Foreseeing from small pieces where a 2-RDM bound needs help: 10 electrons in 8 orbitals of the molecule C=[SeH]N with its C–Se bond stretched to 2.05 Å

The molecule CH₅NSe (SMILES C=[SeH]N), with its C–Se bond stretched from 1.78 to 2.05 Å. Bond lengths in Å: Se–N 1.86; C–H5 1.08. We keep 10 electrons in 8 localized RHF/def2-SVP orbitals, and freeze the other 42. Filled in the mean field: 1 = σ(Se–N), 2 = σ(C–H5), 3 = sp(Se), 4 = σ(C–Se), 5 = sp(C). Empty: 6 = σ*(C–Se), 7 = σ*(Se–N), 8 = σ*(C–H5).

H = Σ h_pq E_pq + ½ Σ (pq|rs)(E_pq E_rs − δ_qr E_ps), where E_pq = a_p†a_q + b_p†b_q, and a and b annihilate up and down electrons. Our bounds are for this finite model, defined by these rounded integrals, with h_pq = h_qp, (pq|rs) = (qp|rs) = (rs|pq) and all others zero. Repulsion integrals under 15 were replaced by their mean field. All energies are in millihartree.
h11 = −3435, h22 = −3553, h33 = −3378, h44 = −3764, h55 = −3279, h66 = −3267, h77 = −2813, h88 = −2659, h12 = 17, h13 = −150, h14 = −103, h15 = −15, h17 = −237, h23 = −11, h24 = −91, h25 = −109, h26 = −88, h27 = −3, h28 = −350, h34 = −267, h35 = −35, h36 = 182, h37 = −111, h45 = −195, h46 = −100, h47 = −55, h48 = −45, h56 = −89, h57 = 32, h58 = −55, h67 = 9, h68 = −42, h78 = 26
(11|11) = 622, (11|22) = 176, (11|33) = 333, (11|44) = 313, (11|55) = 230, (11|66) = 263, (11|77) = 504, (11|88) = 178, (22|22) = 697, (22|33) = 201, (22|44) = 322, (22|55) = 410, (22|66) = 428, (22|77) = 201, (22|88) = 635, (33|33) = 552, (33|44) = 345, (33|55) = 233, (33|66) = 292, (33|77) = 352, (33|88) = 197, (44|44) = 522, (44|55) = 356, (44|66) = 441, (44|77) = 328, (44|88) = 320, (55|55) = 523, (55|66) = 438, (55|77) = 247, (55|88) = 416, (66|66) = 514, (66|77) = 281, (66|88) = 431, (77|77) = 459, (77|88) = 202, (88|88) = 633
(13|13) = 19, (17|17) = 132, (25|25) = 25, (26|26) = 30, (28|28) = 150, (34|34) = 22, (36|36) = 21, (37|37) = 40, (45|45) = 22, (46|46) = 100, (47|47) = 19, (56|56) = 31, (57|57) = 20, (58|58) = 24, (68|68) = 26
(11|13) = 32, (11|14) = 21, (11|15) = −19, (11|17) = −88, (11|27) = −15, (11|28) = 22, (11|37) = 56, (11|45) = 17, (11|46) = −53, (11|47) = 28, (11|57) = 39, (11|67) = −17, (22|17) = 23, (22|27) = 33, (22|34) = 15, (22|36) = −26, (22|46) = 102, (22|48) = 23, (22|57) = −44, (22|58) = 28, (33|17) = 73, (33|26) = 15, (33|28) = 16, (33|46) = −72, (33|56) = 15, (33|57) = 27, (44|17) = 58, (44|24) = 15, (44|26) = 29, (44|28) = 57, (44|34) = 37, (44|36) = −37, (44|45) = 22, (44|46) = −15, (44|56) = 30, (44|68) = 15, (55|17) = 21, (55|25) = 29, (55|28) = 89, (55|34) = 16, (55|36) = −28, (55|45) = 30, (55|46) = 87, (55|57) = −58, (55|68) = −16, (66|17) = 39, (66|28) = 102, (66|34) = 18, (66|36) = −31, (66|45) = 23, (66|46) = 84, (66|56) = 19, (66|57) = −34, (77|13) = 15, (77|17) = −60, (77|28) = 25, (77|37) = 30, (77|46) = −47, (77|47) = 15, (77|57) = 32, (88|17) = 21, (88|27) = 29, (88|36) = −26, (88|46) = 104, (88|48) = 19, (88|57) = −47, (88|58) = 21
(13|37) = 25, (15|17) = 18, (17|46) = −18, (24|26) = 16, (25|58) = 18, (26|68) = 24, (28|46) = 37, (28|57) = −16, (34|36) = −19, (45|56) = 17, (46|57) = −30

We want to raise a lower bound on the energy E of the lowest singlet. In a large molecule, trying every condition would be too slow. Can small pieces of it, as in the method of increments, tell us which to add? The variational 2-RDM (two-electron reduced density matrix) lower bound, or bootstrap, is a semidefinite program. Its unknowns are the one- and two-body moments (expectation values), and it minimizes ⟨H⟩ under conditions that the true state meets. The moments that it finds, the minimizer, need not be those of any state. They can be taken real, and averaged over spin rotations. We start with the sum rules ⟨N⟩ = 10, ⟨E_pq N⟩ = 10⟨E_pq⟩ and ⟨S²⟩ = 0, and with ⟨O†O⟩ ≥ 0 for every O that removes two electrons (the P condition), adds two (Q) or moves one (G). At each step we try several further conditions, and keep the cheapest that gains at least three quarters as much as the best.

For orbital 1, say, α1 = a1†a1, β1 = b1†b1, α1′ = 1 − α1, n1 = E11, m1 = 2 − n1, S1 is its spin, and z1, s1 and d1 project on zero, single and double occupation. A configuration lists the number of electrons in each orbital. The upper bound comes from a trial state, here the lowest singlet eigenvector, at −20450.093. Its main configurations, with their weights rounded down, are 22222000 95.6%, 02222020 1.0%, 20222002 0.67%, 22202200 0.66%, 22211110 0.53%, 22220200 0.27%. Numbers are computed in floating point unless they are called proved. Proved bounds are rounded outwards. Unproved energies and gains can be off by 1 in their last digit, as we round them so that they add up. Working uses the printed numbers, an expectation value given without working uses the unrounded moments, and a 0 may be a small number rounded.

We group each empty orbital with the filled one with which it has the largest exchange integral (pq|pq), which gives {1,7}, {2,8}, {3}, {4,6} and {5}. A piece is a few of these groups, with the other orbitals frozen at their mean-field occupations. P, Q and G are exact for two electrons or two holes, so the error starts with pairs of groups. We compare them with the lowest singlet of each such piece that has two to four empty orbitals.
piece | filled orbitals | largest integral that excites both | gap
{1,2,7,8} | σ(Se–N) and σ(C–H5) | none | 0.030
{1,4,6,7} | σ(Se–N) and σ(C–Se) | (17|46) = −18 | 0.272
{2,4,6,8} | σ(C–H5) and σ(C–Se) | (28|46) = 37 | 0.525
If these errors simply added, the whole bound's would be 0.827.

Step 1. P, Q and G give −20453.819, which leaves a gap of 3.726. We show a few of the moments, rounded, in units of 10⁻⁴. We mostly pick ones that differ a lot from the trial state's, or that a test below depends on.
moment | meaning | trial state | minimizer
z2 | σ(C–H5) empty | 74 | 89
m2n7 | holes in σ(C–H5) times electrons in σ*(Se–N) | 11 | 194
m2n8 | holes in σ(C–H5) times electrons in σ*(C–H5) | 301 | 356
m5n8 | holes in sp(C) times electrons in σ*(C–H5) | 15 | 112
n7n8 | electrons in σ*(Se–N) times electrons in σ*(C–H5) | 10 | 211
S2·S8 | spin correlation of σ(C–H5) and σ*(C–H5) | −13 | −4
E64² | a pair from σ(C–Se) to σ*(C–Se) | −1639 | −1771
Against the trial state, the minimizer changes the terms of H that move no electrons by +7.71. Among the others, it saves most on moving a pair from σ(C–Se) to σ*(C–Se) (−1.32), then a pair from sp(C) to σ*(C–H5) (−1.15), then a pair from σ(C–H5) to σ*(C–Se) (−1.11).
With K = n6 + n7 + n8 electrons excited, ⟨K(K − 1)⟩/⟨K⟩ would be 1 for double excitations alone. It is 1.01 in the trial state and 2.07 in the minimizer, whose excitations come in larger bunches.

To find the numbered tests, we scan thousands of simple inequalities at the minimizer, and pick a few that it breaks, favouring short ones with a large estimated gain.

(1) An odd number of electrons in σ(C–H5), sp(C) and σ*(C–H5) leaves a net spin. With Y = m2 + m5 − n8 − 1 and T = S2 + S5 + S8, Y + 2Tz is odd, so its square is at least 1, and averaging over rotations gives 3Y² + 4T² ≥ 3.
⟨Y²⟩ = ⟨1 − m2 − m5 + 3 n8 + 2 z2 + 2 z5 + 2 d8 + 2 m2m5 − 2 m2n8 − 2 m5n8⟩ = 10000 − 188 − 231 + 3(188) + 2(89) + 2(58) + 2(91) + 2(74) − 2(356) − 2(112) = 9833
⟨T²⟩ = ⟨¾ s2 + ¾ s5 + ¾ s8 + 2 S2·S5 + 2 S2·S8 + 2 S5·S8⟩ = ¾(10) + ¾(116) + ¾(6) + 2(−8) + 2(−4) + 2(4) = 83
⟨3Y² + 4T² − 3⟩ = 3(9833) + 4(83) − 30000 = −169, which is impossible. The trial state gives 8.6.

Erdahl's T2 condition is ⟨O†O + OO†⟩ ≥ 0 for any sum O of products of a creator followed by two annihilators. The three-body terms cancel.
(2) This tests the amplitude for moving two electrons from σ(C–H5) and σ*(C–Se) to σ(C–Se) and σ*(C–H5) with the T2 operators u = b2†a2b8, v = a4†a2a6 and w = b4†a2b6, writing (u,v) for ⟨u†v + vu†⟩.
(u,u) = ⟨α2β2′β8 + α2′β2β8′⟩ = ⟨½ m2 − z2 − ⅔ S2·S8⟩ = ½(188) − 89 − ⅔(−4) ≈ 7.7
(v,v) = ⟨α2α4′α6 + α2′α4α6′⟩ = ⟨½ m2 − ¼ m2m4 − ¼ m2n6 + ¼ m4n6 − ⅓ S2·S4 + ⅓ S2·S6 − ⅓ S4·S6⟩ = ½(188) − ¼(133) − ¼(185) + ¼(475) − ⅓(−1) + ⅓(0) − ⅓(−68) ≈ 156
(w,w) = ⟨α2β4′β6 + α2′β4β6′⟩ = ⟨½ m2 − ¼ m2m4 − ¼ m2n6 + ¼ m4n6 + ⅓ S2·S4 − ⅓ S2·S6 − ⅓ S4·S6⟩ = ½(188) − ¼(133) − ¼(185) + ¼(475) + ⅓(−1) − ⅓(0) − ⅓(−68) ≈ 156
(u,v) = ⟨a4†b8†b2a6⟩ = ⟨⅙ E42E86 + ⅓ E82E46⟩ = ⅙(−73) + ⅓(162) ≈ 42
(u,w) = ⟨−b4†b8†b6b2⟩ = ⟨−⅙ E42E86 + ⅙ E82E46⟩ = −⅙(−73) + ⅙(162) ≈ 39
(v,w) = ⟨a4†b6†b4a6⟩ = ⟨−⅔ S4·S6⟩ = −⅔(−68) ≈ 45
For O = 5u − v − w, (O,O) = 25(7.7) + 156 + 156 − 10(42) − 10(39) + 2(45) = −215.5, which is impossible. The trial state gives 195.

Braces limit O to some orbitals. Doublet or quartet limits O to that spin. We can ask that a few orbitals have a positive reduced density matrix, with only the electron numbers and spins that the other orbitals can complete. Its higher moments are new unknowns, shared with any other condition on those orbitals.
A condition's cost is its number of Lagrange multipliers: one for an equation or inequality, and r(r + 1)/2 for each spin block with r rows, which makes 6304 for P, Q and G. Its gain is the rise in the bound when we add it and solve again. Its gain in its piece is defined in the same way, for the piece made of its own orbitals, with the conditions kept so far that lie there.
condition | cost | gain in its piece | gain
quartet T2 on {1,2,7,8} | 300 | 0.016 | 0.065
quartet T2 on {1,4,6,7} | 300 | 0.262 | 0.026
quartet T2 on {2,4,6,8} | 300 | 0.493 | 0.731
density matrix of {1,2,7,8} | 902 | 0.030 | 0.167
density matrix of {1,4,6,7} | 902 | 0.272 | 0.393
density matrix of {2,4,6,8} | 902 | 0.525 | 1.096
We keep the density matrix of {2,4,6,8}, and the gap falls to 2.630.

Step 2.
moment | meaning | trial state | minimizer
m2n7 | holes in σ(C–H5) times electrons in σ*(Se–N) | 11 | 186
m2n8 | holes in σ(C–H5) times electrons in σ*(C–H5) | 301 | 314
m5n8 | holes in sp(C) times electrons in σ*(C–H5) | 15 | 79
n7n8 | electrons in σ*(Se–N) times electrons in σ*(C–H5) | 10 | 201
E64² | a pair from σ(C–Se) to σ*(C–Se) | −1639 | −1747
⟨K(K − 1)⟩/⟨K⟩ is 1.71, against 1.01 in the trial state.

T1 is like T2, but for products of three annihilators. The negative eigenvalues of the whole T1 matrix, over spin orbitals, add up to −669 in those units, with most weight on products of the orbitals 258 (11%), 568 (8%), 147 (7%) and 268 (5%). Those of T2 add up to −4236, led by 6†17 (3%), 7†67 (2%), 5†46 (2%) and 4†57 (2%).

(3) An odd number of electrons in σ(C–H5), sp(C) and σ*(C–H5) leaves a net spin. With Y = m2 + m5 − n8 − 1 and T = S2 − S5 + S8, Y + 2Tz is odd, so 3Y² + 4T² ≥ 3.
⟨Y²⟩ = ⟨1 − m2 − m5 + 3 n8 + 2 z2 + 2 z5 + 2 d8 + 2 m2m5 − 2 m2n8 − 2 m5n8⟩ = 10000 − 181 − 222 + 3(179) + 2(78) + 2(52) + 2(79) + 2(26) − 2(314) − 2(79) = 9818
⟨T²⟩ = ⟨¾ s2 + ¾ s5 + ¾ s8 − 2 S2·S5 + 2 S2·S8 − 2 S5·S8⟩ = ¾(25) + ¾(118) + ¾(20) − 2(−5) + 2(−13) − 2(−1) ≈ 108
⟨3Y² + 4T² − 3⟩ = 3(9818) + 4(108) − 30000 = −114, which is impossible. The trial state gives 26.7.

(4) This tests the spins and occupations of σ(C–H5), sp(C) and σ*(C–H5) with the T1 operators u = a2a5b8 and v = b2a5a8.
(u,u) = ⟨α2α5β8 + α2′α5′β8′⟩ = ⟨½ n8 + ¼ m2m5 − ¼ m2n8 − ¼ m5n8 + ⅓ S2·S5 − ⅓ S2·S8 − ⅓ S5·S8⟩ = ½(179) + ¼(26) − ¼(314) − ¼(79) + ⅓(−5) − ⅓(−13) − ⅓(−1) = 0.75
(v,v) = ⟨β2α5α8 + β2′α5′α8′⟩ = ⟨½ n8 + ¼ m2m5 − ¼ m2n8 − ¼ m5n8 − ⅓ S2·S5 − ⅓ S2·S8 + ⅓ S5·S8⟩ = ½(179) + ¼(26) − ¼(314) − ¼(79) − ⅓(−5) − ⅓(−13) + ⅓(−1) ≈ 3.4
(u,v) = ⟨−a2†b8†b2a8⟩ = ⟨⅔ S2·S8⟩ = ⅔(−13) ≈ −8.7
For O = u + v, (O,O) = 0.75 + 3.4 + 2(−8.7) = −13.25, which is impossible. The trial state gives 1.5.

T2′ extends T2 by letting each of its two squares add its own single annihilators, on any of the same orbitals, to O.
condition | cost | gain in its piece | gain
T1 on {1,4,6,7} | 220 | 0.262 | 0.000
quartet T2 on {2,4,6,8} | 300 | 0.000 | 0.000
T1 on {1,4,5,6,7} | 875 | 0.620 | 0.104
density matrix of {1,2,7,8} | 902 | 0.030 | 0.169
density matrix of {1,4,6,7} | 902 | 0.272 | 0.394
quartet T2 on {1,4,5,6,7} | 1275 | 0.671 | 0.375
T2′ on {1,2,7,8} | 2928 | 0.030 | 0.069
The last addition has cut the gain of quartet T2 on {2,4,6,8} from 0.731 to 0.000. We keep the density matrix of {1,4,6,7}, and the gap falls to 2.236.

Step 3.
moment | meaning | trial state | minimizer
m2n7 | holes in σ(C–H5) times electrons in σ*(Se–N) | 11 | 153
m2n8 | holes in σ(C–H5) times electrons in σ*(C–H5) | 301 | 314
m5n8 | holes in sp(C) times electrons in σ*(C–H5) | 15 | 75
n7n8 | electrons in σ*(Se–N) times electrons in σ*(C–H5) | 10 | 211
E64E75 | electrons from σ(C–Se) to σ*(C–Se) and from sp(C) to σ*(Se–N) | 1434 | 1584
⟨K(K − 1)⟩/⟨K⟩ is 1.51, against 1.01 in the trial state.

(5) This tests the amplitude for moving an electron from σ*(C–Se) to σ*(C–H5) with the T1 operators u = a2a5a8 and v = a2a5a6.
(u,u) = ⟨α2α5α8 + α2′α5′α8′⟩ = ⟨½ n8 + ¼ m2m5 − ¼ m2n8 − ¼ m5n8 + ⅓ S2·S5 + ⅓ S2·S8 + ⅓ S5·S8⟩ = ½(178) + ¼(24) − ¼(314) − ¼(75) + ⅓(−4) + ⅓(−13) + ⅓(3) ≈ −6.9, which is already impossible
(v,v) = ⟨α2α5α6 + α2′α5′α6′⟩ = ⟨½ n6 + ¼ m2m5 − ¼ m2n6 − ¼ m5n6 + ⅓ S2·S5 + ⅓ S2·S6 + ⅓ S5·S6⟩ = ½(373) + ¼(24) − ¼(55) − ¼(228) + ⅓(−4) + ⅓(−1) + ⅓(8) ≈ 123
(u,v) = ⟨a8†a6 − a8†a6α2′ − a8†a6α5′⟩ = ⟨½ E86 − ⅙ E86m2 − ⅙ E86m5 − ⅙ E82E26 − ⅙ E85E56⟩ = ½(17) − ⅙(5) − ⅙(−11) − ⅙(−1) − ⅙(−5) = 10.5
For O = 10u − v, (O,O) = 100(−6.9) + 123 − 20(10.5) = −777, which is impossible. The trial state gives 71.

From here on, if no candidate gains much, we also try T2′ on one or two pieces of three groups, which we pick by an estimate on the whole molecule.
condition | cost | gain in its piece | gain
T1 on {1,4,6,7} | 220 | 0.000 | 0.000
quartet T2 on {1,2,7,8} | 300 | 0.016 | 0.094
quartet T2 on {1,4,5,6,7} | 1275 | 0.180 | 0.113
quartet T2 on {2,3,4,6,8} | 1275 | 0.008 | 0.005
quartet T2 on {2,4,5,6,8} | 1275 | 0.047 | 0.070
T2′ on {2,4,5,6,8} | 10455 | 0.074 | 0.407
T2′ on {1,2,4,6,7,8} | 30201 | 0.214 | 0.313
We keep T2′ on {2,4,5,6,8}, and the gap falls to 1.829.

Step 4.
moment | meaning | trial state | minimizer
m2n7 | holes in σ(C–H5) times electrons in σ*(Se–N) | 11 | 134
n7n8 | electrons in σ*(Se–N) times electrons in σ*(C–H5) | 10 | 183
E64 | an electron from σ(C–Se) to σ*(C–Se) | 466 | 489
E72n8 | an electron from σ(C–H5) to σ*(Se–N), times electrons in σ*(C–H5) | 0 | −15
E64E75 | electrons from σ(C–Se) to σ*(C–Se) and from sp(C) to σ*(Se–N) | 1434 | 1556
Against the trial state, the minimizer changes the terms of H that move no electrons by +4.95. Among the others, it saves most on moving two electrons from σ(C–Se) and sp(C) to σ*(C–Se) and σ*(Se–N) (−0.73), then an electron from σ(C–Se) to σ*(C–Se) (−0.71), then a pair from σ(C–Se) to σ*(C–Se) (−0.60).
⟨K(K − 1)⟩/⟨K⟩ is 1.47, against 1.01 in the trial state.

The negative eigenvalues of T1 add up to −376, led by 567 (12%), 128 (8%), 258 (8%) and 368 (7%). Those of T2 add up to −2207, led by 7†28 (4%), 8†28 (3%), 7†67 (2%) and 6†17 (2%).

(6) This tests the amplitude for moving an electron from σ(C–H5) to σ*(Se–N) with the T2 operators u = b2†a2a8 and v = b7†a2a8.
(u,u) = ⟨α2β2′α8 + α2′β2α8′⟩ = ⟨½ m2 − z2 + ⅔ S2·S8⟩ = ½(178) − 77 + ⅔(−13) ≈ 3.3
(v,v) = ⟨α2β7′α8 + α2′β7α8′⟩ = ⟨½ n8 + ¼ m2n7 − ¼ m2n8 − ¼ n7n8 + ⅓ S2·S7 + ⅓ S2·S8 + ⅓ S7·S8⟩ = ½(177) + ¼(134) − ¼(313) − ¼(183) + ⅓(−3) + ⅓(−13) + ⅓(2) ≈ −6.7, which is already impossible
(u,v) = ⟨b7†b2α2′ − b7†b2α8⟩ = ⟨½ E72m2 − ⅓ E72n8 − ⅙ E82E78⟩ = ½(5) − ⅓(−15) − ⅙(1) ≈ 7.3
For O = u − v, (O,O) = 3.3 + (−6.7) − 2(7.3) = −18, which is impossible. The trial state gives 4.4.

condition | cost | gain in its piece | gain
quartet T2 on {1,4,6,7} | 300 | 0.000 | 0.000
quartet T2 on {2,4,6,8} | 300 | 0.000 | 0.000
T1 on {1,2,5,7,8} | 875 | 0.223 | 0.080
density matrix of {1,2,7,8} | 902 | 0.030 | 0.150
quartet T2 on {1,4,5,6,7} | 1275 | 0.180 | 0.060
T2′ on {1,2,3,7,8} | 10455 | 0.027 | 0.117
T2′ on {2,3,4,6,8} | 10455 | 0.023 | 0.022
T2′ on {1,2,4,6,7,8} | 30201 | 0.214 | 0.219
We keep T2′ on {1,2,4,6,7,8}, and the gap falls to 1.610.

Step 5.
moment | meaning | trial state | minimizer
m5 | holes in sp(C) | 168 | 199
m2n8 | holes in σ(C–H5) times electrons in σ*(C–H5) | 301 | 308
m5n8 | holes in sp(C) times electrons in σ*(C–H5) | 15 | 40
n7n8 | electrons in σ*(Se–N) times electrons in σ*(C–H5) | 10 | 55
E64 | an electron from σ(C–Se) to σ*(C–Se) | 466 | 487
⟨K(K − 1)⟩/⟨K⟩ is 1.19, against 1.01 in the trial state.

(7) This tests the amplitude for moving an electron from sp(C) to σ*(C–Se) with the T1 operators u = a2a5a8 and v = a2a6a8.
(u,u) = ⟨α2α5α8 + α2′α5′α8′⟩ = ⟨½ n8 + ¼ m2m5 − ¼ m2n8 − ¼ m5n8 + ⅓ S2·S5 + ⅓ S2·S8 + ⅓ S5·S8⟩ = ½(174) + ¼(12) − ¼(308) − ¼(40) + ⅓(−1) + ⅓(−14) + ⅓(0) = −2, which is already impossible
(v,v) = ⟨α2α6α8 + α2′α6′α8′⟩ = ⟨½ m2 − ¼ m2n6 − ¼ m2n8 + ¼ n6n8 + ⅓ S2·S6 + ⅓ S2·S8 + ⅓ S6·S8⟩ = ½(176) − ¼(48) − ¼(308) + ¼(30) + ⅓(0) + ⅓(−14) + ⅓(−1) = 1.5
(u,v) = ⟨−a6†a5α2′ + a6†a5α8⟩ = ⟨−⅙ E65m2 + ⅙ E65n8 − ⅙ E62E25 − ⅙ E85E68⟩ = −⅙(−1) + ⅙(2) − ⅙(0) − ⅙(−1) ≈ 0.7
For O = 3u − v, (O,O) = 9(−2) + 1.5 − 6(0.7) = −20.7, which is impossible. The trial state gives 3.2.

condition | cost | gain in its piece | gain
quartet T2 on {1,2,7,8} | 300 | 0.016 | 0.000
T1 on {2,3,4,6,8} | 875 | 0.002 | 0.000
density matrix of {1,2,7,8} | 902 | 0.030 | 0.005
quartet T2 on {1,4,5,6,7} | 1275 | 0.180 | 0.048
T2′ on {2,4,6,8} | 2928 | 0.000 | 0.000
quartet T2 on {1,2,4,6,7,8} | 4095 | 0.000 | 0.000
T2′ on {1,3,4,6,7} | 10455 | 0.078 | 0.214
T2′ on {1,4,5,6,7} | 10455 | 0.323 | 0.084
We keep T2′ on {1,3,4,6,7}, and the gap falls to 1.396.

At one of the five steps, a condition with the largest gain in its piece also gained most in the whole. These five additions cost 52915. Leaving out each addition in turn would lose 0.004, 0.107, 0.231, 0.240 and 0.214. For comparison, P, Q and G would leave 1.392 with all of T1 at a cost of 15792, or 0.101 with all of T2′ at a cost of 164856.

For the conditions that we kept, the Lagrange multipliers write H as a constant plus terms with nonnegative expectation values (a sum-of-squares certificate, too long to print). Rounding them and the trial state, checking in exact arithmetic and rounding the result outwards proves −20451.490 ≤ E ≤ −20450.092.
Evaluating the certificate in the trial state shows where the remaining gap is, rounded so as to add up: 0.109 in P, 0.218 in Q, 0.511 in G, 0.012 in the density matrix of {2,4,6,8}, 0.093 in the density matrix of {1,4,6,7}, 0.170 in T2′ on {2,4,5,6,8}, 0.120 in T2′ on {1,2,4,6,7,8} and 0.163 in T2′ on {1,3,4,6,7}.